Temple's bound for HeH₅⁶⁺ as a piece of the face-centred cubic lattice

Nuclei 1–6, of charges 1, 1, 1, 2, 1, 1, are fixed at (0,1,1), (1,1,0), (1,1,2), (2,1,1), (3,0,1) and (3,2,1), in units of 2.5/√2. An electron in ℝ³, at distances r₁, …, r₆ from them, has H = −½Δ − 1/r₁ − 1/r₂ − 1/r₃ − 2/r₄ − 1/r₅ − 1/r₆ in atomic units. We enclose its ground energy E from a trial function's mean ⟨H⟩ and variance σ².

Bounds are rounded outwards (lower ones down, upper ones up), and gaps come from the printed numbers. Each basis's ⟨H⟩ and Eckart's numerator are rounded up, and ρ and Eckart's denominator down.

The point group C₂v makes the sites within {2,3} and {5,6} equivalent. The distances, which the sums use unrounded, are
site | to 1 | to 2 | to 3 | to 4 | to 5 | to 6 | others' charge/distance, summed | ⟨H⟩ in its 1s orbital
1 | 0 | 2.5 | 2.5 | 3.54 | 5.59 | 5.59 | 1.72 | −2.20
2 | 2.5 | 0 | 3.54 | 2.5 | 4.33 | 4.33 | 1.94 | −2.41
4 | 3.54 | 2.5 | 2.5 | 0 | 2.5 | 2.5 | 1.88 | −3.88
5 | 5.59 | 4.33 | 4.33 | 2.5 | 0 | 3.54 | 1.72 | −2.20

The ground state has no node, so the group leaves it unchanged, and all trial functions below are invariant too. If ρ is at most the next level of that symmetry, then ⟨(H−E)(H−ρ)⟩ ≥ 0, so E ≥ ⟨H⟩ − σ²/(ρ − ⟨H⟩) once ⟨H⟩ < ρ. Birman–Schwinger with N Sturmian shells on each of the 6 sites and a bounded tail certifies these floors under the first three such levels:
N | lowest | second | third | time
2 | −6.73 | −4.52 | −4.51 | 20 ms
4 | −4.58 | −2.86 | −2.70 | 20 ms
6 | −4.10 | −2.66 | −2.41 | 60 ms
8 | −3.98 | −2.63 | −2.36 | 0.1 s
12 | −3.92 | −2.61 | −2.33 | 1.5 s
13 | −3.911 | −2.608 | −2.323 | 2.5 s
So take ρ = −2.61.

As a first trial function u, add up
4e^(−0.5r₄²) + 10e^(−4r₄²).
With T = −½Δ and V = T − H, normalized u has ⟨T⟩ = 1.73, ⟨V⟩ = 5.51, ‖Tu‖² = 10.59, 2⟨Tu,Vu⟩ = 33.42 and ⟨V²⟩ = 41.95. So ⟨H⟩ is in [−3.79, −3.78] and σ² = ‖Hu‖² − ⟨H⟩² ≈ 10.59 − 33.42 + 41.95 − 14.31, from unrounded integrals, is at most 4.81, which gives E ≥ −3.79 − 4.81/1.17 ≥ −7.91.

Now give each site Gaussians with exponents 0.1×2.5ʲ, j = 0–31 for s, 1–10 for p, 1–6 for d and 2–4 for f, and keep their combinations of that symmetry; the interval integrals take 10 s. Temple uses the Ritz vector, and Lehmann's bound is Temple's maximized over the basis, which grows in j or in angular momentum, whichever gives the smaller σ². The split is the percentage of σ² within 0.06 of a site, from 0.06 to 0.6, and beyond 0.6 (uncertified).
basis | size | ⟨H⟩ | σ² ≤ | split | Temple | Lehmann | its gap/(−E)
s, j≤3 | 16 | −3.712 | 4.09 | 40/53/7 | −7.43 | −5.38 | 43%
s, j≤6 | 28 | −3.879 | 2.88 | 88/12/<1 | −6.15 | −4.91 | 27%
s, j≤10 | 44 | −3.883 | 0.574 | 98/1/1 | −4.34 | −4.23 | 8.9%
s, j≤15 | 64 | −3.8839 | 0.0649 | 92/1/7 | −3.935 | −3.933 | 1.3%
s, j≤20 | 84 | −3.88393 | 0.0113 | 54/5/41 | −3.8929 | −3.8921 | 0.21%
s, j≤25 | 104 | −3.88393 | 0.00587 | 11/11/78 | −3.8886 | −3.8878 | 0.10%
sp, j≤25 | 164 | −3.88525 | 0.00256 | 26/6/68 | −3.8873 | −3.8870 | 0.045%
spd, j≤25 | 224 | −3.885591 | 0.000947 | 65/3/32 | −3.88634 | −3.88631 | 0.019%
spd, j≤31 | 248 | −3.885591 | 0.000378 | 12/6/82 | −3.88589 | −3.88587 | 0.0072%
spdf, j≤31 | 284 | −3.8856243 | 0.000120 | 34/13/53 | −3.885719 | −3.885707 | 0.0021%
In the last row Temple's bound is 0.000120/1.28 ≈ 9.4×10⁻⁵ under ⟨H⟩, and beats the Sturmian floor −3.911.

Raising the top exponent from 954 to 93132 divides σ² by 8.8 and lifts Temple's bound by 0.41, while the unrounded ⟨H⟩ moves by 2×10⁻⁵. A missing cusp costs variance in proportion to (charge × ψ)² at the site. The best ψ has |ψ| = 0.0050 at {1}, |ψ| = 0.030 at {2,3}, |ψ| = 1.6 at {4} and |ψ| = 0.023 at {5,6}, which, counting every site, predicts shares of <1%, <1%, 100% and <1%; within 0.06 of the sites, the row s, j≤10 has <1%, <1%, 100% and <1%. In the row s, j≤3, Lehmann's vector cuts Temple's error, measured from −3.8856243, 2.4-fold although only 53% of it is the wanted state; 19% is the last row's second Ritz state, at −2.60.

Leaving out some of the 284 functions moves the two unrounded bounds as follows:
left out | ⟨H⟩ rises by | Lehmann falls by
j>10 | 2.3×10⁻⁵ | 0.20
exponents up to 0.25 | 0.00035 | 0.00054
p | 0.00041 | 0.00042
d | 0.00024 | 0.00044
f | 3.3×10⁻⁵ | 0.00015
those on {1} | 5.9×10⁻⁶ | 8.3×10⁻⁶
those on {2,3} | 0.00033 | 0.00023
those on {4} | 0.65 | 0.50
those on {5,6} | 0.00025 | 0.00037

The second level's floor from N = 2, −4.52, is under E itself and can't serve as ρ. With ρ = −2.86 from N = 4, Temple's last gap would be 0.00012 in place of 9.4×10⁻⁵. Lehmann's method with two levels under ρ = −2.33 gives E ≥ −3.885692. Its floor for the second level of this symmetry, with the second Ritz value, puts that level in [−2.60357, −2.60276], which is [1.28205, 1.28294] above E. By Eckart's inequality, at most (⟨H⟩ − E)/(ρ − E) ≤ 6.8×10⁻⁵/1.27 ≤ 5.4×10⁻⁵ of the last Ritz vector's squared norm lies outside the true state. Altogether −3.885692 ≤ E ≤ −3.8856243.